Hydrogen in a hard sphere with an electric field and a magnetic field

In atomic units and without spin, H = ½(p + A)² − 1/r + 0.05z, with A = 0.2(−y, x, 0), in the continuum ball r < 6, with ψ = 0 at its wall. Enclose E, the lowest level with L_z = −2. Levels are counted within that sector.

Bounds are rounded outwards (lower ones and floors down, upper ones up). Gaps come from the printed numbers.

Split off U = 0.05z + 0.02(x² + y²), which is at least −0.3 in the ball. The rest, including 0.2L_z, separates, and local energies bound its first levels:
level | orbital | at least | with U = −0.3
1 | 3d | −0.2197 | −0.5197
2 | 4f | 0.0215 | −0.2785
3 | 5g | 0.2875 | −0.0125
4 | 4d | 0.4020 | 0.1020
5 | 6h | 0.5829 | 0.2829

Try f = r²(6 − r)Y(2, −2), where Y(ℓ, m) are normalized spherical harmonics with Condon–Shortley signs.
  zY(2, −2) = r[(√7/7)Y(3, −2)], and ⟨r⟩ = 21/5.
  (x² + y²)Y(2, −2) = r²[(6/7)Y(2, −2) − (2√3/21)Y(4, −2)], and ⟨r²⟩ = 1008/55.
With ⟨½p²⟩ = 1/2 and ⟨1/r⟩ = 1/4, ⟨H⟩ ≈ 0.5 − 0.25 − 0.4 + 0.31418, so E ≤ 0.1642, and the variance is 0.2036. Temple's bound E ≥ ⟨H⟩ − variance/(ρ − ⟨H⟩) needs a floor ρ under level 2 but above ⟨H⟩, and −0.2785 is too low.

To raise it, replace U by sU − 0.3(1 − s), so that every level rises with s. A floor ρ for one level then stays valid at larger s. There, each negative root of (H − ρ)v = μ(H − ρ)²v in a basis gives a floor ρ + 1/μ for one of the levels below (Lehmann). With 105 polynomials, and each s chosen beforehand from their Ritz values:
s | floor used | new floors, from level 1 | seconds, given the matrices
0.3 | 0.2829 for level 5 | −0.3600, −0.1243, 0.1409, 0.2607 | 0.005
0.5 | 0.2607 for level 4 | −0.2583, −0.0243, 0.2409 | 0.005
1 | 0.2409 for level 3 | −0.0205, 0.2161 | 0.004
With ρ = 0.2161 as the floor for level 2, the single function f gives E ≥ 0.16418 − 0.2036/0.05192 ≥ −3.8. Two orthogonal functions, each normalized, do better:
function | row of H | row of H² | coefficient
r²(6 − r)Y(2, −2) | 0.164, 0.355 | 0.2305, 0.7085 | 10
r²(6 − r)(r − 21/5)Y(2, −2) | 0.355, 0.912 | 0.7085, 2.5182 | −3
That mixture has ⟨H⟩ ≈ 3.308/109 ≈ 0.0303, ⟨H²⟩ ≈ 3.2038/109 ≈ 0.02939 and variance 0.02847, so −0.13 ≤ E ≤ 0.04.

Lehmann's lower bound is Temple's for the best mixture. Here it and Ritz's upper bound use polynomials in r, x, y and z that vanish at the wall, and Δ ≈ 0.237 is the distance to level 2.
degree | functions | Lehmann from 0.2161 | Ritz | gap/Δ | seconds, given the matrices
3 | 1 | −3.8 | 0.2 | 17 | 0.003
4 | 3 | −0.12 | 0.02 | 0.59 | 0.003
5 | 6 | −0.026 | −0.014 | 0.051 | 0.003
6 | 10 | −0.0228 | −0.0194 | 0.014 | 0.003
7 | 15 | −0.02064 | −0.02032 | 0.0014 | 0.003
9 | 28 | −0.0204679 | −0.0204622 | 2.4e-5 | 0.003
11 | 45 | −0.02046379 | −0.02046358 | 8.9e-7 | 0.004
The first floor, −0.2785, is below E itself.

The best function has ⟨z⟩ ≈ −0.949 (f has 0) and ⟨x² + y²⟩ ≈ 9.99 (f has 15.7), and its largest weights are 0.8836 on Y(2, −2), 0.0934 on Y(3, −2), 0.0207 on Y(4, −2), 0.0020 on Y(5, −2) and 2.1e-4 on Y(6, −2) (uncertified).

Scaling the applied fields:
factor | steps in s | level 2's floor before | after | lower | upper
0.1 | 1 | 0.3515 | 0.3836 | 0.142587 | 0.142589
0.3 | 1 | 0.2115 | 0.3204 | 0.080362 | 0.080363
0.7 | 2 | −0.0685 | 0.2411 | 0.004070 | 0.004071
1 | 3 | −0.2785 | 0.2161 | −0.020464 | −0.020463
1.3 | 5 | −0.4885 | 0.2116 | −0.027692 | −0.027690